Cutting a C₂₄H₁₈ hydrocarbon with four hexagons into fragments: lower bounds in the Hubbard model

The molecule is C₂₄H₁₈, with the SMILES C=Cc1cccc2c1ccc1cc(C=Cc3ccccc3)ccc12. Its 24 carbons, numbered in that order, have one π orbital each, and the 27 bonds are 1–2–…–21, 22–23–24, 3–8, 7–24, 11–24, 13–22 and 16–21. The Hamiltonian is H = −Σ tᵢⱼhᵢⱼ + U Σ nᵢ↑nᵢ↓, where hᵢⱼ = Σσ (c†ᵢσ cⱼσ + h.c.) hops along a bond. The hopping tᵢⱼ is 1.1 on 1–2 and 14–15, 0.9 on 2–3, 13–14 and 15–16, and 1 on the other bonds, with U = 8.

We bound E₀, the lowest energy of this finite lattice model with 24 π electrons, using interacting pieces of at most six atoms.

Bounds are rounded outwards (lower ones down, upper ones up, after a tiny safety margin that can shift even round values). Gaps and percentages come from the printed numbers.

From above, the best determinant found, which breaks spin symmetry with |n↑ − n↓| up to 0.96, gives −6.577 and a matrix-product state of bond dimension 300 gives E₀ ≤ −8.682, with a hopping energy of −16.6. For a lower bound, put xᵢ = nᵢ − 1 and qᵢ = xᵢ²/2. Since Σxᵢ = 0, the on-site terms equal 8Σqᵢ. If H is cut into pieces, E₀ is at least the sum of their lowest eigenvalues, each taken over all electron numbers N and spins S (Anderson's bound).

Start with the bonds. Each term is shared equally among those of the 27 pieces that contain it. Like pieces share a row.

piece | how many | N, S | energy ≥
−1.1h₁₂ + 8q₁ + 4q₂ | 1 | 2, 0 | −0.72022
−0.9h₂₃ + 4q₂ + (8/3)q₃ | 3 | 2, 0 | −0.78645
−h₃₄ + (8/3)q₃ + 4q₄ | 10 | 2, 0 | −0.93675
−h₃₈ + (8/3)(q₃ + q₈) | 4 | 2, 0 | −1.07037
−h₄₅ + 4(q₄ + q₅) | 8 | 2, 0 | −0.82843
−1.1h₁₄,₁₅ + 4(q₁₄ + q₁₅) | 1 | 2, 0 | −0.97322

So E₀ ≥ −0.72022 − 3×0.78645 − 10×0.93675 − 4×1.07037 − 8×0.82843 − 0.97322 = −24.32921. The pieces' ground states disagree: ⟨q₂⟩ is 0.048 in {1, 2} but 0.080 in {2, 3} (the symmetry-averaged trial state has 0.039). Moving a little of a term to the piece where it contributes the higher energy raises the sum.

The next table tunes the shares, then adds a free-electron piece that spans the whole graph (its minimum is −Σ|one-electron levels|), and then lets overlapping pieces trade terms Sᵢ·Sⱼ, xᵢxⱼ and longer hops that cancel in the sum. A piece that lies inside a larger one is dropped. A linking piece is a bond that those rings miss, with its neighbours if that makes at most six.

pieces | how many | atoms in each | equal | tuned | free piece | trades | gap/hopping energy | seconds
bonds | 27 | 2 | −24.33 | −24.11 | −21.94 | −21.94 | 80% | 2.6
stars (an atom and its neighbours) | 23 | 3–4 | −13.80 | −10.88 | −10.88 | −10.76 | 13% | 4.0
connected triples | 37 | 3 | −15.31 | −12.55 | −12.55 | −12.51 | 23% | 5.6
hexagons with linking pieces | 8 | 4–6 | −11.60 | −10.53 | −10.53 | −10.43 | 11% | 16
connected sets of four | 58 | 4 | −14.66 | −10.41 | −10.41 | −10.06 | 8.3% | 79
bonds with all their neighbours | 26 | 4–6 | −13.19 | −9.94 | −9.94 | −9.68 | 6.0% | 51

For the bonds with all their neighbours, the three steps remove 72%, 0% and 6% of the equal shares' gap. The connected sets of four end above the hexagons with linking pieces, although the latter have up to six atoms.

Here is a whole certificate on the hexagons with linking pieces, with the shares from the column “tuned” rounded. A piece's slack is its mean in the trial state less its bound.

piece | copies | N, S | energy ≥ | slack
−1.1h₁₂ − 0.9h₂₃ − 0.4h₃₄ − 0.8h₃₈ + 8(q₁ + q₂) + 7.4q₃ + 1.8q₈ | 1 | 5, 1/2 | −1.285 | 0.207
−0.6h₃₄ − 0.2h₃₈ − (h₄₅ + h₅₆ + h₆₇) − 0.3h₇₈ + 0.6q₃ + 8(q₄ + q₅ + q₆) + 2.6q₇ + 2q₈ | 1 | 6, 0 | −1.626 | 0.225
−0.7h₇₈ − (h₇,₂₄ + h₈₉ + h₉,₁₀ + h₁₀,₁₁) − 0.6h₁₁,₂₄ + 5.4q₇ + 4.2q₈ + 8(q₉ + q₁₀) + 3.9q₁₁ + 5.2q₂₄ | 1 | 6, 0 | −2.293 | 0.781
−(h₁₁,₁₂ + h₂₂,₂₃ + h₂₃,₂₄) − 0.4h₁₁,₂₄ − 0.6h₁₂,₁₃ − 0.5h₁₃,₂₂ + 4.1q₁₁ + 8.1q₁₂ + 0.7q₁₃ + 6.8q₂₂ + 8q₂₃ + 2.8q₂₄ | 1 | 6, 0 | −1.916 | 0.370
−0.4h₁₂,₁₃ − 0.9h₁₃,₁₄ − 0.5h₁₃,₂₂ − 0.6h₁₄,₁₅ − 0.1q₁₂ + 7.3q₁₃ + 7.6q₁₄ + 0.7q₁₅ + 1.2q₂₂ | 1 | 4, 0 or 6, 0 | −0.859 | 0.138
0.1(q₁₄ + q₁₅) | 1 | 2, 0 or 2, 1 | −0.001 | 0.009
−0.5(h₁₄,₁₅ + h₁₆,₁₇ + h₁₆,₂₁) − 0.9h₁₅,₁₆ + 0.3q₁₄ + 7.2q₁₅ + 8.4q₁₆ + 0.7(q₁₇ + q₂₁) | 1 | 5, 1/2 | −0.788 | 0.121
−0.5(h₁₆,₁₇ + h₁₆,₂₁) − (h₁₇,₁₈ + h₁₈,₁₉ + h₁₉,₂₀ + h₂₀,₂₁) − 0.4q₁₆ + 7.3(q₁₇ + q₂₁) + 8(q₁₈ + q₁₉ + q₂₀) | 1 | 6, 0 | −1.802 | 0.036

So E₀ ≥ −1.285 − 1.626 − 2.293 − 1.916 − 0.859 − 0.001 − 0.788 − 1.802 = −10.570. The slacks add up to 1.887, which is this certificate's gap up to rounding, and 41% of that lies in the piece on {7, 8, 9, 10, 11, 24}. The best entry in the table of all the cuts gives −9.68 ≤ E₀ ≤ −8.682.